A particle on a graph of six sites and eight bonds with one lead

A particle hops with amplitude −1 along the bonds 1–2, 2–3, 2–4, 3–4, 3–5, 4–5, 4–6, 5–6, and along semi-infinite chains: one at site 5. The graph's sites have energies ε, and the chains' sites 0. Is the bottom of the spectrum, E₀, a bound state below the band edge −2?
  (a) ε = (0, 0, 0, 0, 0, 1)
  (b) ε = (0, 0, 0, 0, 0, 0)
  (c) ε = (0, 0, 1, 1, 0, 0)
  (d) ε = (1, 2, 1, 3, 0, 1)

Bounds are rounded outwards (lower ones down, upper ones up). Percentages come from the rounded numbers as printed.

(a) No hopping is positive, so for any positive ψ, H minus the ratios Hψ/ψ is a sum of squares. The least ratio is therefore a lower bound, even if ψ is not normalizable. Let ψ change by a factor x with each step out along a chain, where the ratio is then −x − 1/x. With x = 2/5 and ψ = (6, 17, 21, 24, 22, 12), Hψ on the graph is
  −17, −6 − 21 − 24 = −51, −17 − 24 − 22 = −63, −17 − 21 − 22 − 12 = −72, −21 − 24 − 12 − 44/5 = −329/5, 12 − 24 − 22 = −34
The least ratio is −3 there and −29/10 outside, so E₀ ≥ −3.

For an upper bound, take x = 2/5 and ψ = (2, 6, 7, 8, 7, 4). A chain at site i has the amplitudes ψᵢx, ψᵢx², …, which add ψᵢ²x²/(1 − x²) to the squared norm and −2ψᵢ²x/(1 − x²) to the energy. Over the chains Σψᵢ² = 49, so ⟨H⟩ = [−2(12 + 42 + 48 + 56 + 49 + 56 + 32 + 28) + 16 − 49·(20/21)]/[218 + 49·(4/21)] = −1015/341 ≤ −2.9765. As that is below −2, the particle binds.

Hence −3 ≤ E₀ ≤ −2.9765, a gap of 2.4% of the trial state's binding energy (2.9765 − 2 = 0.9765). Numerically (uncertified) E₀ ≈ −2.9796, so the lower bound has 87% of the slack.

(b) With x = 2/5 and ψ = (6, 17, 21, 25, 23, 16), Hψ is
  −17, −6 − 21 − 25 = −52, −17 − 25 − 23 = −65, −17 − 21 − 23 − 16 = −77, −21 − 25 − 16 − 46/5 = −356/5, −25 − 23 = −48
The least ratio is −356/115 there and −29/10 outside, so E₀ ≥ −356/115 ≥ −3.0957.

For an upper bound, take x = 3/8 and ψ = (2, 6, 8, 9, 8, 6). Over the chains Σψᵢ² = 64, so ⟨H⟩ = [−2(12 + 48 + 54 + 72 + 64 + 72 + 54 + 48) − 64·(48/55)]/[285 + 64·(9/55)] ≤ −3.0590. As that is below −2, the particle binds.

Hence −3.0957 ≤ E₀ ≤ −3.0590, a gap of 3.5% of the trial state's binding energy (3.059 − 2 = 1.059). Numerically E₀ ≈ −3.0642, so the lower bound has 86% of the slack.

(c) With x = 5/11 and ψ = (4, 9, 9, 11, 13, 9), Hψ is
  −9, −4 − 9 − 11 = −24, 9 − 9 − 11 − 13 = −24, 11 − 9 − 9 − 13 − 9 = −29, −9 − 11 − 9 − 65/11 = −384/11, −11 − 13 = −24
The least ratio is −384/143 there and −146/55 outside, so E₀ ≥ −384/143 ≥ −2.6854.

For an upper bound, take x = 1/2 and ψ = (2, 5, 5, 6, 7, 5). Over the chains Σψᵢ² = 49, so ⟨H⟩ = [−2(10 + 25 + 30 + 30 + 35 + 42 + 30 + 35) + 25 + 36 − 49·(4/3)]/[164 + 49·(1/3)] = −1435/541 ≤ −2.6524. As that is below −2, the particle binds.

Hence −2.6854 ≤ E₀ ≤ −2.6524, a gap of 5.1% of the trial state's binding energy (2.6524 − 2 = 0.6524). Numerically E₀ ≈ −2.6557, so the lower bound has 90% of the slack.

(d) With x = 2/3 and ψ = (3, 8, 16, 13, 29, 14), Hψ is
  3 − 8 = −5, 16 − 3 − 16 − 13 = −16, 16 − 8 − 13 − 29 = −34, 39 − 8 − 16 − 29 − 14 = −28, −16 − 13 − 14 − 58/3 = −187/3, 14 − 13 − 29 = −28
The least ratio is −28/13 there and −13/6 outside, so E₀ ≥ −13/6 ≥ −2.1667.

For an upper bound, take x = 2/3 and ψ = (1, 2, 5, 4, 9, 4). Over the chains Σψᵢ² = 81, so ⟨H⟩ = [−2(2 + 10 + 8 + 20 + 45 + 36 + 16 + 36) + 1 + 8 + 25 + 48 + 16 − 81·(12/5)]/[143 + 81·(4/5)] = −2212/1039 ≤ −2.1289. As that is below −2, the particle binds.

Hence −2.1667 ≤ E₀ ≤ −2.1289, a gap of 29% of the trial state's binding energy (2.1289 − 2 = 0.1289). Numerically E₀ ≈ −2.1346, so the lower bound has 85% of the slack.